Bound states of a network with nine attractive vertices and three leads

The wires are AB, AC, BI, CD, CE, CF, CM, DF, EG, GH, HI, IJ, IK, JL, KL, LM, MN of length 1. Half-infinite leads start at I and J (two of them). A continuous ψ has the energy ∫ψ′² + Σαψ(vertex)², with α = −3 at H; α = −2 at A, B, D, F, G, I, J and K; α = 0 at L, M and N; α = 2 at C and E. Count the levels λ = −κ² below the continuum, and bound them.

Bounds on λ and κ are rounded outwards (lower ones down, upper ones up), and for the supersolution κ coth κℓ is rounded down and κ/sinh κℓ up. Percentages and factors come from the printed bounds, and are rounded up.

For given vertex values, named after the vertices, the least energy is approached with ψ linear on the wires and nearly constant on the leads:

7C² + 4E² − H² + 2I² + 3L² + 3M² + N² − 2AB − 2AC − 2BI − 2CD − 2CE − 2CF − 2CM − 2DF − 2EG − 2GH − 2HI − 2IJ − 2IK − 2JL − 2KL − 2LM − 2MN
= (N − M)² + 4(E − C/4 − G/4)² − (1/4)(G + C + 4H)² + 3(H + C/3 − I/3)² + 2(M − C/2 − L/2)² + (5/2)(L − C/5 − 2J/5 − 2K/5)² − (2/5)(J + C/2 + 5I/2 + K)² + (25/6)(I − 6B/25 + C/5)² − (6/25)(B + 25A/6 − 5C/6)² + (25/6)(A − 11C/25)² + (134/25)(C − 25D/134 − 25F/134)² − (25/134)(D + 159F/25)² + (184/25)F².

With four negative squares, there are exactly four negative levels. Only 13 squares appear, so there is also a bounded solution at exactly zero energy.

Cutting every wire at its midpoint lowers all levels, and forcing ψ = 0 at a vertex's neighbours raises the lowest. Either way, each attractive vertex is left at the centre of a star, whose κ solves one equation.

vertex | cut star | pinned star
A, B, D, F, G, K | κ[2 tanh(κ/2)] = 2, κ ≤ 1.544 | unbound: Σ1/ℓ = 2 ≥ 2
H | κ[2 tanh(κ/2)] = 3, κ ≤ 1.981 | κ[2 coth(κ)] = 3, κ ≥ 1.28
I | κ[1 + 4 tanh(κ/2)] = 2, κ ≤ 0.796 | unbound: Σ1/ℓ = 4 ≥ 2
J | κ[2 + 2 tanh(κ/2)] = 2, κ ≤ 0.739 | unbound: Σ1/ℓ = 2 ≥ 2

So −3.93 ≤ λ₁ ≤ −1.63.

For given vertex values, the least energy plus κ²∫ψ² is a quadratic form. Its matrix Q has the diagonal α + κ×(leads) + Σκ coth κℓ and the off-diagonals −κ/sinh κℓ. At κ = 1.58, (κ coth κℓ, κ/sinh κℓ) is (1.720, 0.680) for ℓ = 1. Rounded down and applied to (3, 5, 1, 1, 4, 1, 26, 51, 7, 2, 4, 1, 1, 1), Q gives

A: 1.440×3 − 0.680×(5 + 1) = 0.24
B: 1.440×5 − 0.680×(3 + 7) = 0.4
C: 10.600×1 − 0.680×(3 + 1 + 4 + 1 + 1) = 3.8
D: 1.440×1 − 0.680×(1 + 1) = 0.08
E: 5.440×4 − 0.680×(1 + 26) = 3.4
F: 1.440×1 − 0.680×(1 + 1) = 0.08
G: 1.440×26 − 0.680×(4 + 51) = 0.04
H: 0.440×51 − 0.680×(26 + 7) = 0
I: 6.460×7 − 0.680×(5 + 51 + 2 + 4) = 3.06
J: 4.600×2 − 0.680×(7 + 1) = 3.76
K: 1.440×4 − 0.680×(7 + 1) = 0.32
L: 5.160×1 − 0.680×(2 + 4 + 1) = 0.4
M: 5.160×1 − 0.680×(1 + 1 + 1) = 3.12
N: 1.720×1 − 0.680×1 = 1.04

Such a positive vector with no negative row (a supersolution) makes Q positive semidefinite, so λ₁ ≥ −2.4964. In general Q has one negative pivot for each level below −κ². Take the pivots from A to N.

At κ = 1.574 they are 1.43, 1.11, 10.2, 1.38, 5.38, 1.00, 1.34, 0.085, 0.519, 3.68, 0.318, 2.76, 4.80, 1.62, and at 1.573 the negative one is K's −0.42, so −2.4775 ≤ λ₁ ≤ −2.4743.
At κ = 1.259 they are 0.960, 0.329, 7.56, 0.880, 4.87, 0.038, 0.819, −0.779, 1.76, 3.13, 0.579, 2.96, 0.561, 0.402, and at 1.258 the negative ones are H's −0.78 and M's −4.0, so −1.5851 ≤ λ₂ ≤ −1.5825.
At κ = 1.184 they are 0.857, 0.112, 3.42, 0.671, 4.62, −0.827, 0.727, −1.02, 1.25, 2.71, 0.250, 0.437, 4.13, 1.27, and at 1.183 the negative ones are F's −0.90, H's −1.0 and L's −2.2, so −1.4019 ≤ λ₃ ≤ −1.3994.
At κ = 0.869 they are 0.480, −1.15, 8.88, 0.392, 4.37, −2.04, 0.303, −3.10, 4.61, 2.05, 0.296, 0.238, 0.897, 0.368, and at 0.868 the negative ones are B's −1.2, F's −2.1, H's −3.1 and N's −0.012, so −0.7552 ≤ λ₄ ≤ −0.7534.

Against those upper bounds, κ² of the deepest cut stars overstates the binding energies by at most 59%, 51%, 71% and a factor of 3.2, and the supersolution, with κ set just above the numerical ground state's, overstates the first by at most 0.90%.